Inner projections for two particles on a sphere, with Rydberg-dressed repulsion

Two spin-½ fermions on the surface of a sphere in ℝ³ have H = −½(∇₁² + ∇₂²) + V, with V = 5/(1 + r⁶) along the chord r, for unit radius. E is the lowest level of symmetry ¹Fᵉ, whose states are functions of r times (ζ₁z₂ − ζ₂z₁)(ζ₁² − ζ₂²), with ζ = x + iy.

Bounds are rounded outwards (lower ones down, upper ones up). Gaps come from the printed numbers.

Write the state as f(r) times the free state with orbital momenta 1 and 3. On f, H = 7 + K + V, and means ⟨…⟩ have the weight r⁵(4 − r²)² on [0, 2]. Here Krᵏ = ¼k(k + 10) rᵏ − k(k + 4) rᵏ⁻², so Kr² = −12 + 6r² and Kr³ = −21r + (39/4)r³. Its levels are 0, 6, 14, … ⟨Krᵏ⟩ = 0 and ⟨r⟩ = 320/231 give ⟨r²⟩ = 2, ⟨r³⟩ = 1280/429, ⟨r⁴⟩ = 32/7, ⟨r⁵⟩ = 1024/143, ⟨r⁶⟩ = 80/7, ⟨r⁷⟩ = 4096/221, ⟨r⁸⟩ = 640/21, ⟨r⁹⟩ = 16384/323, ⟨r¹⁰⟩ = 256/3, ⟨r¹¹⟩ = 327680/2261 and ⟨r¹²⟩ = 8192/33.

Schwarz's inequality gives V ≥ |g⟩⟨g|/⟨g²/V⟩ for any g. Choosing g = (K − ε)f makes this weaker repulsion solvable: it lifts as many of K's levels above ε as the quadratic form G = ⟨fg⟩ + ⟨g²/V⟩ has negative directions. Try f = 1, with Kf = 0 and 1/V = (1 + r⁶)/5:
⟨(1 + r⁶)f²⟩ = ⟨1 + r⁶⟩ = 1 + 80/7 = 87/7.
So G = (87/35)ε² − ε, negative from 0 to 0.402. Hence E − 7 ≥ 0.402.

At ε = 0.848, one level must be lifted:
f = 1 + 0.787r² − 0.223r³
g = −10.292 + 4.683r + 4.054624r² − 1.985146r³
⟨fg⟩ ≈ −2.76327
⟨g²/V⟩ ≈ 2.76144.
G ≈ −0.00183 < 0, so E − 7 ≥ 0.848. Bazley's projection on 1, 2, 4, 8 and 16 of K's eigenfunctions gives 0.402, 0.738, 0.8524, 0.854830 and 0.854870344.

Building f from the first n of 1, r², r³, …, with Rayleigh–Ritz in the same, encloses E − 7. Gaps are relative to V's shift of this level, about 0.855.
n | lower | upper | gap | time
2 | 0.73 | 0.87 | 16% | 9 ms
3 | 0.8485 | 0.8552 | 0.78% | 10 ms
4 | 0.8499 | 0.8551 | 0.61% | 20 ms
6 | 0.85450 | 0.85489 | 0.046% | 30 ms
8 | 0.854840 | 0.854871 | 0.0036% | 40 ms
12 | 0.85486990 | 0.85487036 | 5.4×10⁻⁵% | 80 ms
16 | 0.854870340 | 0.854870356 | 1.9×10⁻⁶% | 0.14 s
So, with Bazley's lower bound, 7.854870344 ≤ E ≤ 7.854870356.